Bounds on CH₂⁶⁺ (isosceles triangle with apex angle 120°, R = 1.5 bohr) carried over from other molecules

Two electrons move in the continuum around fixed nuclei: H(1) and H(2) are each a distance R from C, at an angle of 120°, where R = 1.5. In atomic units Ĥ = h₁ + h₂ + 1/r₁₂, with h = −∇²/2 − 1/r_H(1) − 6/r_C − 1/r_H(2). Energies omit the nuclear repulsion, 2·6/1.5 + 1/2.598 ≈ 8.385. The point group is C2v, with H(1) at (0, 1.30, −0.56), C at (0, 0, 0.19) and H(2) at (0, −1.30, −0.56). How well do certified results for other charges and sizes bound the energy E of its lowest singlet and triplet, with no new integral?

Bounds are rounded outwards (lower ones down, upper ones up), with L/κ and its weighted sum rounded down and the cost of missing charge up. Percentages come from the printed numbers.

Let another molecule have the certified lower bound L, and fit on some of these centres when enlarged κ times. Scaling gives κT − ΣZ/r + 1/r₁₂ ≥ L/κ with its charges Z, where T is the kinetic energy. Averaging over equivalent placings shares those charges out. From a library of solved molecules of comparable charge and size, a linear program picks some, with weights w that use no more repulsion than Ĥ has (Σw ≤ 1), and leave a share t = 1 − Σwκ ≥ 0 of T. If charges totalling z are missing once w is rounded down, they and tT are bounded like a hydrogenic atom, which costs z²/t for singlets and 5z²/(8t) for triplets. Then E is at least Σ wL/κ less that cost. Each row names a molecule, its charges and the centres that it is put on, and κ is the first two centres' distance here over that in the molecule (rounded up if irrational). The linear program is run with molecules of up to two and then three centres, and a run is left out if it closes under a tenth of the remaining gap to the direct upper bound below.

singlets of diatomics | L | κ | Z at H(1) | Z at C | L/κ | w
LiHe³⁺ (3, 2) on C, H(1) | −8.620 | 1.5/3 = 0.5 | 1 | 3 | −17.240 | 0.889
BH⁴⁺ (5, 1) on C, H(1) | −23.032 | 1.5/2 = 0.75 | 0.5 | 5 | −30.710 | 0.055
NLi⁸⁺ (7, 3) on C, H(1) | −49.591 | 1.5/1.25 = 1.2 | 1.5 | 7 | −41.326 | 0.055
weighted sum |  | 0.55175 | 0.999 | 3.327 | −19.2884 | 0.999

With z = 2·0.001 + 2.673 and t = 0.44825, E ≥ −19.2884 − 15.9635 = −35.2519. From above, the library's best singlet trial function for this shape, that of BH₂⁵⁺ (1, 5, 1) on H(1), C, H(2), with κ = 0.75, has T ≤ 22.029, 1/r₁₂ ≤ 2.815 and Σ1/r ≥ 1.000 at H(1)/H(2) and 9.374 at C, so E ≤ 22.029/0.75² + (2.815 − 2·1.000 − 6·9.374)/0.75 ≤ −34.742.

triplets of diatomics | L | κ | Z at H(1) | Z at C | L/κ | w
BeHe⁴⁺ (4, 2) on C, H(1) | −12.552 | 1.5/2 = 0.75 | 1 | 4 | −16.736 | 1/27
BH⁴⁺ (5, 1) on C, H(1) | −15.928 | 1.5/2 = 0.75 | 0.5 | 5 | −21.238 | 11/27
CH⁵⁺ (6, 1) on C, H(1) | −23.370 | 1.5/1.25 = 1.2 | 0.5 | 6 | −19.475 | 2/27
NLi⁸⁺ (7, 3) on C, H(1) | −36.547 | 1.5/1.25 = 1.2 | 1.5 | 7 | −30.456 | 13/27
weighted sum |  | 1 | 1 | 6 | −25.3790 | 1

No charge is missing, so E ≥ −25.3790.

triplets of up to three centres | L | κ | Z at H(1) | Z at C | L/κ | w
BeH₂⁴⁺ (1, 4, 1) on H(1), C, H(2) | −11.473 | 1.5/2 = 0.75 | 1 | 4 | −15.298 | 0.49
BH₂⁵⁺ (1, 5, 1) on H(1), C, H(2) | −16.869 | 1.5/2 = 0.75 | 1 | 5 | −22.492 | 0.509
weighted sum |  | 0.74925 | 0.999 | 4.505 | −18.9445 | 0.999

With z = 2·0.001 + 1.495 and t = 0.25075, E ≥ −18.9445 − 5.5858 = −24.5303. From above, the library's best triplet trial function for this shape, that of BH₂⁵⁺ (1, 5, 1) on H(1), C, H(2), with κ = 0.75, has T ≤ 14.594, 1/r₁₂ ≤ 0.848 and Σ1/r ≥ 1.126 at H(1)/H(2) and 6.011 at C, so E ≤ 14.594/0.75² + (0.848 − 2·1.126 − 6·6.011)/0.75 ≤ −24.015.

Solving this system directly shows the losses. In brackets is each bound's distance from the direct upper bound, relative to the ionization energy (the ion's ground energy, from a separate trial function, less this level's upper bound: −19.334 + 35.073 = 15.739 for ¹A₁, −19.334 + 24.258 = 4.924 for ³A₁):

spin | direct enclosure | direct, without electron repulsion | carried lower bounds | carried upper bound
singlet | [−35.0739350, −35.0738973] | −38.676 (23%) | −35.2519 (1.1%) | −34.742 (2.1%)
triplet | [−24.25951, −24.25828] | −25.396 (23%) | −25.3790 (23%), −24.5303 (5.5%) | −24.015 (4.9%)

The carried bounds alone put the triplet at least 10.2117 above the singlet.